A moment hierarchy for spins 1/2 on a polyhedron of 17 triangles, 3 quadrilaterals and 3 pentagons

All 18 sites have spin s = 1/2. H = Σ J Sᵢ·Sⱼ over 39 bonds:
J = 1 on the path 1–2–…–18, 1–4, 1–18, 2–8, 2–15, 3–6, 4–6, 4–18, 5–11, 5–12, 5–18, 6–10, 6–11, 7–10, 8–15, 9–13, 10–13, 11–13, 12–17, 12–18, 13–17, 14–17, 16–18
It has 262,144 states and 6 site symmetries. Enclose its ground-state energy E₀.

Bounds are rounded outwards (lower ones down, upper ones up). Gaps and percentages come from the printed bounds.

Luttinger–Tisza. As a matrix, J + diag(μ) ⪰ 0 for μ = 2.37 on {1,3,7,9,14,16}, 2.91 on {2,8,15}, 2.38 on {4,10,17}, 2.64 on {5,11,12} and 2.15 on {6,13,18}. Then H + ½Σ μSᵢ² is a sum of squares, and E₀ ≥ −½Σ μ s(s+1) = −½(6×2.37×0.75 + 3×2.91×0.75 + 3×2.38×0.75 + 3×2.64×0.75 + 3×2.15×0.75) ≥ −16.6725. With s² instead, unentangled states have ⟨H⟩ ≥ −5.5575.

Or split H into solvable pieces and their symmetry images, and add up the minima. S(A) sums the spins on the sites A:
  0.5 S₂·S(1,3,8,15) ≥ −0.5×(1/2)×(2 + 1) = −0.75; likewise S₈·S(2,7,9,15) and S₁₅·S(2,8,14,16)
  0.5 S₁·S(2,4,18) ≥ −0.5×(1/2)×(3/2 + 1) = −0.625 [6 images]
  0.25 S(1,4,18)² ≥ 0.25×(1/2)×(3/2) = 0.1875; likewise S(3,4,6)², S(6,7,10)², S(9,10,13)², S(13,14,17)² and S(16,17,18)²
  0.25 S(4,5,6)² ≥ 0.25×(1/2)×(3/2) = 0.1875; likewise S(4,5,18)², S(6,10,11)², S(10,11,13)², S(12,13,17)² and S(12,17,18)²
  0.25 S(5,6,11)² ≥ 0.25×(1/2)×(3/2) = 0.1875; likewise S(5,12,18)² and S(11,12,13)²
  0.25 S(5,11,12)² ≥ 0.25×(1/2)×(3/2) = 0.1875
Pairs in several pieces get their full J: 2×0.5 = 1 on 1–2, 1–4, 1–18, 2–8, 4–5, 4–6, 5–6, 5–11 (and pairs equivalent by symmetry). Subtract the squares' s(s+1) terms, 12×0.75 = 9. So E₀ ≥ −3×0.75 − 6×0.625 + 6×0.1875 + 6×0.1875 + 3×0.1875 + 0.1875 − 9 = −12. Luttinger–Tisza's optimum would make 0.5 S₂·S(1,3,8,15) ≈ −1.09, below its minimum.

Singlets on 1–2, 3–6, 4–18, 5–11, 7–10, 8–9, 12–17, 13–14, 15–16 give E₀ ≤ −9×0.75 = −6.75.

Matrix-product states of spin 0 keeping 10, 30, 100 and 123 multiplets (2 s) certify E₀ ≤ −9.2148, −9.3256, −9.3314 and −9.3314. From below, minimize ⟨H⟩ over moments that obey ⟨O†O⟩ ≥ 0 for O in a growing span of operators, and two commutator conditions that any ground state meets. Quadratics are Sᵢ·Sⱼ, Sᵢ×Sⱼ and the symmetric traceless tensors SᵢᵃSⱼᵇ. Gaps are relative to the best trial energy, −9.3314:
  the identity and the 18 spins, which is Luttinger–Tisza with the best μ (32 moments, <0.1 s): E₀ ≥ −16.6637, gap 79%
  + quadratics on the 39 bonds (339 moments, 0.2 s): E₀ ≥ −10.2510, gap 9.9%
  + quadratics on 105 pairs within distance 2 (1482 moments, 2 s): E₀ ≥ −10.0160, gap 7.3%
  + quadratics on all 153 pairs (1616 moments, 5 s): E₀ ≥ −9.8490, gap 5.5%
  + ⟨[H, Sᵢ·Sⱼ×Sₖ]⟩ = 0 (1616 moments, 5 s): E₀ ≥ −9.8119, gap 5.1%
  + ⟨[O†, [H, O]]⟩ ≥ 0 (1616 moments, 20 s): E₀ ≥ −9.7519, gap 4.5%
So −0.54178 ≤ E₀/18 ≤ −0.51841. Entanglement gains at least −5.5575 + 9.3314 = 3.7739, and the enclosure's width, 0.4205, is 11% of that.

The quadratics gain 6.8147 in reaching −9.8490. That bound falls to −10.0595 (3% of the gain lost) without Sᵢ·Sⱼ, falls to −10.0181 (2% of the gain lost) without Sᵢ×Sⱼ and falls to −9.8647 (under 1% of the gain lost) without the tensors.

Uncertified mean ⟨Sᵢ·Sⱼ⟩ in the last relaxation (trial state in brackets), for 45 of the 153 pairs:
  distance 1: −0.427 (−0.453) on 6 pairs like 1–2, −0.368 (−0.351) on 6 pairs like 1–4, −0.249 (−0.187) on 6 pairs like 1–18, −0.161 (−0.120) on 3 pairs like 2–8, −0.313 (−0.337) on 3 pairs like 4–5, −0.018 (−0.036) on 6 pairs like 4–6, −0.237 (−0.251) on 6 pairs like 5–6
  distance 2: 0.199 (0.228) on 3 pairs like 1–3
  distance 3: −0.083 (−0.079) on 6 pairs like 1–7
The pieces' gap of 29% arises as the trial state's unrounded correlations give 0.5 S₂·S(1,3,8,15) ≈ −0.57 against −0.75, 0.5 S₁·S(2,4,18) ≈ −0.50 against −0.625, 0.25 S(1,4,18)² ≈ 0.28 against 0.1875, 0.25 S(4,5,6)² ≈ 0.25 against 0.1875, 0.25 S(5,6,11)² ≈ 0.26 against 0.1875 and 0.25 S(5,11,12)² ≈ 0.41 against 0.1875.

With ⟨H⟩ at most the trial energy, quadratics and commutators certify that in any ground state ⟨Sᵢ·Sⱼ⟩, averaged over the 6 pairs like 4–6, is in [−0.251, 0.157], which leaves its sign open. Likewise S(S+1) ≤ 3.1, so the total spin is at most 1.